Random isotopes in a harmonic honeycomb lattice: the zero-point energy

Atoms of mass 1 (A) and 2 (B) on an infinite honeycomb lattice with alternating A and B atoms move in two dimensions. A spring along the unit vector d costs ½K(d·(x_i − x_j))², with K = 2 to first neighbours (3/2 springs per atom) and K = 1 to second neighbours (3 springs per atom). Independently, with probability 1/5, each B atom has its mass multiplied by 1/9.
Bound the quantum ground-state energy per atom, e, with ħ = 1.

Bounds and ranges, including those in percent, are rounded outwards (lower ends down, upper ends up). Gaps and other percentages come from the printed bounds.

Let ξ = 1 or 9 be the factor on a B atom's inverse mass, so that ξ_k = ⟨ξᵏ⟩ = 2.6, 17, 146.6, 1313. With D the force-constant matrix in mass-weighted coordinates, e = ½ tr √D per atom. This is 1.99553 to 1.99579 if every ξ = 1, and 3.66261 to 3.66345 if every ξ = 9. It is jointly concave in the ξ's and, as a trace norm, jointly convex in their square roots. By Jensen's inequality, the uniform crystal with ξ = 2.6 gives e ≤ 2.4996, and that with ξ = 1.96 = ⟨√ξ⟩² gives e ≥ 2.3235. With Φ the force constants, D has the spectrum of D′ = √Φ M⁻¹ √Φ, which is linear in the ξ's. Raising one ξ lowers D′^(−1/2), and with it the slope of e in any other, so e is also concave in the probability. Two pure domains thus give e ≥ 4/5 × 1.99553 + 1/5 × 3.66261 ≥ 2.3289.

At most μ₀ = 2 modes per atom can have ω > 0. The moments μ_k = tr Dᵏ per atom are sums over closed walks on the atoms. Staying has the matrix weight Σ K ddᵀ/m, and stepping along a spring −K ddᵀ/m. Using one B atom j times brings a factor ξ_j:
μ₁ = 6 + 3ξ₁ = 13.8
μ₂ = 39 + 6ξ₁ + 9ξ₂ + ¾ξ₁² = 212.67
μ₃ = 1083/4 + (189/4)ξ₁ + 27ξ₂ − (27/8)ξ₁² + 27ξ₃ + (27/4)ξ₁ξ₂ + (3/32)ξ₁³ = 5087.98275
μ₄ = 7911/4 + (711/2)ξ₁ + 207ξ₂ − (15/2)ξ₁² + 108ξ₃ − 18ξ₁ξ₂ − (9/8)ξ₁³ + 81ξ₄ + 27ξ₁ξ₃ + (219/16)ξ₂² + (15/8)ξ₁²ξ₂ + (3/64)ξ₁⁴ = 142205.401575

Now 2e sums ω over the modes, and μ_k sums ω²ᵏ. By Hölder's inequality, e ≤ ½√(μ₀μ₁) ≤ 2.6268 and e ≥ ½√(μ₁³/μ₂) ≥ 1.7576. Polynomials that are nonnegative for ω ≥ 0 and have no odd power beyond ω, summed over the modes, do better:
(ω − 2)²(ω − 5)²(ω² + 14ω + 59) = ω⁶ − 68ω⁴ + 2211ω² − 6860ω + 5900 ≥ 0, so 13720e ≤ 5900μ₀ + 2211μ₁ − 68μ₂ + μ₃, or e ≤ 2.4008.
ω(ω − 3)²(ω − 5)²(79ω³ + 1264ω² + 7201ω + 15360) = 79ω⁸ − 5597ω⁶ + 145549ω⁴ − 2066175ω² + 3456000ω ≥ 0, so 6912000e ≥ 2066175μ₁ − 145549μ₂ + 5597μ₃ − 79μ₄, or e ≥ 2.1415.

Such polynomials with n double roots need the moments up to μ_2n, and the best roots are Gauss nodes. The moments are exact, from an expansion in the fluctuations of ξ with the listed number of terms.
n | μ_2n/μ_(2n−1) | terms | e ≥ | e ≤ | gap/upper bound | seconds from n − 1 to n
2 | 27.9 | 1785 | 2.198 | 2.400 | 8.4% | 0.009
3 | 30.0 | 12852 | 2.245 | 2.360 | 4.9% | 0.04
4 | 30.7 | 85752 | 2.293 | 2.344 | 2.2% | 0.3
5 | 31.3 | 549255 | 2.306 | 2.340 | 1.5% | 2
6 | 31.9 | 3406863 | 2.3162 | 2.3358 | 0.84% | 14
The moments haven't caught up with the lower bound from uniform crystals, and 2.3289 ≤ e ≤ 2.3358.

The random mixture lies at most 0.30% above two pure domains. At other probabilities, with n = 5 or the domains for the lower bound:
probability | μ₁ | μ₂ | e ≥ | e ≤ | excess over domains
0.1 | 11.4 | 133.23 | 2.1622 (domains) | 2.1701 | at most 0.37%
0.25 | 15 | 252.75 | 2.4123 (domains) | 2.4232 | at most 0.46%
0.5 | 21 | 456.75 | 2.8290 (domains) | 2.8405 | at most 0.41%
0.75 | 27 | 666.75 | 3.2458 (domains) | 3.2556 | at most 0.31%
0.9 | 30.6 | 795.63 | 3.4959 (domains) | 3.5036 | at most 0.23%